Delsarte–Yudin bounds for 96 axes on ℝP¹⁵ with the Riesz repulsion 1/r¹²

N = 96 undirected axes in ℝ¹⁶ act as classical particles. Two at an angle θ have the distance r = sin θ. The energy E sums 1/r¹² over all 4560 pairs, and E₀ is its minimum.

Bounds are rounded outwards (lower ones down, upper ones up). Gaps come from the printed bounds.

With t = cos²θ, a pair has f(t) = 1/(1 − t)⁶. The zonal polynomials of ℝP¹⁵ are P₁ = (16t − 1)/15, P₂ = (120t² − 36t + 1)/85, P₃ = (704t³ − 440t² + 60t − 1)/323, P₄ = (18304t⁴ − 18304t³ + 5280t² − 440t + 5)/4845, … By the addition theorem, each structure factor S_k = 1 + (1/48) Σ_pairs P_k(t) is a sum of squares. For h = Σ c_k P_k,
E = 4608 c₀ − 48 h(1) + Σ_pairs (f − h) + 48 Σ_(k≥1) c_k S_k,
so E₀ ≥ 4608 c₀ − 48 h(1) if h ≤ f and c₁, c₂, … ≥ 0.

Where should h touch f? The uniform moments are ⟨t^j⟩ = 1/16, 1/96, … If S₁ to S_m vanished, a particle's 95 partners would have Σ t^j = 96⟨t^j⟩ − 1 = 5, 0, … up to j = m. Rule m, the Gauss or Radau quadrature for these sums, puts w partners at each root t of a polynomial. As f's derivatives are nonnegative, its Hermite interpolant there is an h ≤ f. Each has c_k ≥ 0, and proves E₀ ≥ 48 Σ w f. The last column is the rule's own 1 + Σ w P_(m+1)(t), which no real configuration can make negative. All entries are calculated from the unrounded t and w.
m | polynomial | t (w) | f(t) | lower bound | S_(m+1)
1 | 19t − 1 | 1/19 (95) | 1.383 | 6307 | 0.37
At m = 2, the rule has a root outside (0, 1). Rule 1 has S₃ = 1.3, S₄ = 0.88, S₅ = 1.0, S₆ = 0.99, S₇ = 1.0, and nothing negative up to k = 12, so by duality those degrees add nothing.

The tangent at t = 0.05 is, to 4 decimals,
h = 1.3604 + 8.5918(t − 0.05)
= 0.9308 + 8.5918t
= 1.4678 + 8.0548 P₁.
Here f − h = (t − 0.05)² f⁽²⁾(ξ)/2 ≥ 0, h(1) = 9.5226 and E₀ ≥ 6306.

The best of 573 numerical descents has, numerically, 96 inequivalent sites, with t from 0 to 0.127. Its verified energy gives 6307 ≤ E₀ ≤ 6415. Random positions average 10884, so the correlation energy (the amount that the upper bound saves) is 4469. Relative to the correlation energy, the gap is 2.4% at degree 1.

Of the remaining gap of 108, Σ (f − h) supplies 98.5% (all shares are uncertified, and from unrounded values). Here the trial's pairs are assigned to the relaxed optimum's nearest shell in t:
r | partners, relaxed | partners, trial | share of gap
0.973 | 95.0 | 95 | 98.5%
The S_k supply 1.5%. Forbidding P_k at degree 1 adds the last column to the relative gap. A 0 means zero within the solvers' tolerance.
k | c_k | relaxed S_k | trial S_k | share of gap | loss
1 | 8.21 | 0 | 0.0042 | 1.5% | 39%

No slack term can exceed the gap, so a ground state has every r ≥ 0.67 (by interval bounds on the last f − h; the trial's least is 0.934) and S₁ ≤ 108/(48c₁) ≤ 0.28.